Bottom of the lowest band, from local energies, in a tetragonal lattice with space group P422

A particle in the infinite continuum has H = −∇² + V, where

V = −0.6 C₁ + 0.3 C₂ + 0.3 C₃
C₁ = cos z
C₂ = cos x + cos y
C₃ = sin 2x sin y sin z − sin x sin 2y sin z

The coordinates are the phases bᵢ·r of the cell's reciprocal basis, so ∇² = ∂x² + ∂y² + 0.75∂z², with energies in units of ħ²b₁²/2m. Reciprocal vectors G = (h, j, l) have integer entries, and |G|² = h² + j² + 0.75l². Bound the least energy E₀, which is measured from V's mean.

Bounds are rounded outwards (lower ones down, upper ones up). Percentages come from the printed numbers.

Term by term V ≥ −(0.6×1 + 0.3×2 + 0.3×2) = −1.8, and subdividing the cell proves V ≥ v = −1.21. To improve on E₀ ≥ −1.21, write H = (∇ + ∇S)†·(∇ + ∇S) + ε, with S real and periodic. Here ε = V + ∇²S − |∇S|² is the local energy of exp(−S). The first term is nonnegative and annihilates exp(−S), so min ε ≤ E₀ ≤ max ε (Barta).

Build S from C₁, C₂ and C₃. Each symmetrized wave C below has −∇²C = tC, so its coefficient in ∇Cᵢ·∇Cⱼ is that in CᵢCⱼ times (tᵢ + tⱼ − t)/2.

wave | t | size at most
C₁ | 0.75 | 1
C₂ | 1 | 2
C₃ | 5.75 | 2
C₄ = cos x cos z + cos y cos z | 1.75 | 2
C₅ = cos x cos y | 2 | 1
C₆ = cos 2z | 3 | 1
C₇ = cos 2x + cos 2y | 4 | 2
C₈ = cos x cos y cos 2z | 5 | 1
C₉ = cos 2x cos 2z + cos 2y cos 2z | 7 | 2
C₁₀ = sin 2x sin y sin 2z − sin x sin 2y sin 2z | 8 | 2
C₁₁ = cos 3x cos y + cos x cos 3y | 10 | 2
C₁₂ = sin 3x sin y sin z − sin x sin 3y sin z | 10.75 | 2
C₁₃ = cos 3x cos y cos 2z + cos x cos 3y cos 2z | 13 | 2
C₁₄ = cos 4x + cos 4y | 16 | 2
C₁₅ = cos 3x cos 3y | 18 | 1
C₁₆ = cos 4x cos 2z + cos 4y cos 2z | 19 | 2
C₁₇ = cos 4x cos 2y + cos 2x cos 4y | 20 | 2
C₁₈ = cos 3x cos 3y cos 2z | 21 | 1
C₁₉ = cos 4x cos 2y cos 2z + cos 2x cos 4y cos 2z | 23 | 2

C₁² = 1/2 + (1/2) C₆, so |∇C₁|² = 3/8 − (3/8) C₆
C₁C₂ = C₄, so ∇C₁·∇C₂ = 0
C₁C₃ = (1/2) C₁₀, so ∇C₁·∇C₃ = −(3/8) C₁₀
C₂² = 1 + 2 C₅ + (1/2) C₇, so |∇C₂|² = 1 − (1/2) C₇
C₂C₃ = (1/2) C₁₂, so ∇C₂·∇C₃ = −C₁₂
C₃² = 1/4 − (1/4) C₅ − (1/4) C₆ − (1/8) C₇ + (1/4) C₈ + (1/8) C₉ + (1/4) C₁₁ − (1/4) C₁₃ − (1/8) C₁₄ − (1/4) C₁₅ + (1/8) C₁₆ + (1/8) C₁₇ + (1/4) C₁₈ − (1/8) C₁₉, so |∇C₃|² = 23/16 − (19/16) C₅ − (17/16) C₆ − (15/32) C₇ + (13/16) C₈ + (9/32) C₉ + (3/16) C₁₁ + (3/16) C₁₃ + (9/32) C₁₄ + (13/16) C₁₅ − (15/32) C₁₆ − (17/32) C₁₇ − (19/16) C₁₈ + (23/32) C₁₉

For S = s₁C₁ + s₂C₂ + s₃C₃, ε has mean −0.375 s₁² − s₂² − 1.4375 s₃², and its terms include C₁ times −0.6 − 0.75 s₁, C₂ times 0.3 − s₂ and C₃ times 0.3 − 5.75 s₃.

The coefficients −0.8, 0.3 and 6/115 would make ∇²S cancel V. Tuned for a term-by-term estimate, S = −0.45 C₁ + 0.3 C₂ + 0.052 C₃ gives
ε = −0.1698245 − 0.2625 C₁ + 0.001 C₃ + 0.003211 C₅ + 0.0788105 C₆ + 0.0462675 C₇ − 0.002197 C₈ − 0.0007605 C₉ − 0.01755 C₁₀ − 0.000507 C₁₁ + 0.0312 C₁₂ − 0.000507 C₁₃ − 0.0007605 C₁₄ − 0.002197 C₁₅ + 0.0012675 C₁₆ + 0.0014365 C₁₇ + 0.003211 C₁₈ − 0.0019435 C₁₉.
The waves add up to at most 0.5586 in size, so E₀ ≥ −0.729.

Tuned for the true minimum, S = −0.49 C₁ + 0.24 C₂ + 0.042 C₃ gives
ε = −0.15017325 − 0.2325 C₁ + 0.06 C₂ + 0.0585 C₃ + 0.00209475 C₅ + 0.09191175 C₆ + 0.029626875 C₇ − 0.00143325 C₈ − 0.000496125 C₉ − 0.015435 C₁₀ − 0.00033075 C₁₁ + 0.02016 C₁₂ − 0.00033075 C₁₃ − 0.000496125 C₁₄ − 0.00143325 C₁₅ + 0.000826875 C₁₆ + 0.000937125 C₁₇ + 0.00209475 C₁₈ − 0.001267875 C₁₉.
Subdivision proves −0.406 ≤ ε ≤ 0.36 everywhere.

Since min ε is concave in S, it can be maximized numerically, and then proved by subdivision. The listed waves join S in order of their terms' sizes in the last ε above. The shortfall is measured from the upper end of −0.285680 ≤ E₀ ≤ −0.285679, which Ritz's method and a Schur complement give in 463 fully symmetric functions (the ground state is positive, so it has that symmetry).

waves in S | rounded coefficients of C₁, C₂, C₃ | E₀ ≥ | relative shortfall | time
C₁, C₂ and C₃ | −0.49, 0.24, 0.043 | −0.406 | 42% | 0.2 s
+ C₆, C₇ | −0.62, 0.28, 0.049 | −0.337 | 18% | 0.2 s
+ C₁₀, C₁₂, C₁₉ | −0.62, 0.28, 0.050 | −0.316 | 11% | 0.6 s
+ C₅, C₈, C₁₆, C₁₇, C₁₈ | −0.62, 0.29, 0.051 | −0.315 | 10% | 1.7 s
+ C₄, C₉, C₁₁, C₁₃, C₁₄, C₁₅ | −0.62, 0.29, 0.051 | −0.310 | 8.5% | 0.7 s
+ 19 more from the previous row's ε | −0.70, 0.29, 0.052 | −0.2891 | 1.2% | 1.5 s

Second-order perturbation theory gives −0.6²×(1/2)/0.75 − 0.3²×1/1 − 0.3²×(1/4)/5.75 ≈ −0.3339, which is provably too low, by about 17% of |E₀|.

Scale V by λ, and compare the first row's bound and relative shortfall with those of the Schur complement on the 14 functions of least t, which lowers λV among the rest to a floor proved afresh for each λ. Barta's bounds use the unrounded coefficients.

λ | E₀ at most | floor of λV | rounded coefficients in S | Barta | Schur
0.25 | −0.020596104 | −0.301 | −0.18, 0.073, 0.013 | −0.0388 (88%) | −0.020596195 (0.00044%)
1 | −0.285679 | −1.21 | −0.49, 0.24, 0.043 | −0.406 (42%) | −0.285736 (0.020%)
4 | −2.5226 | −4.81 | −1.1, 0.63, 0.11 | −2.80 (11%) | −2.5325 (0.39%)
16 | −14.39 | −19.3 | −2.4, 1.4, 0.25 | −14.71 (2.2%) | −16.3 (13%)

Barta's bound is the higher only at λ = 16.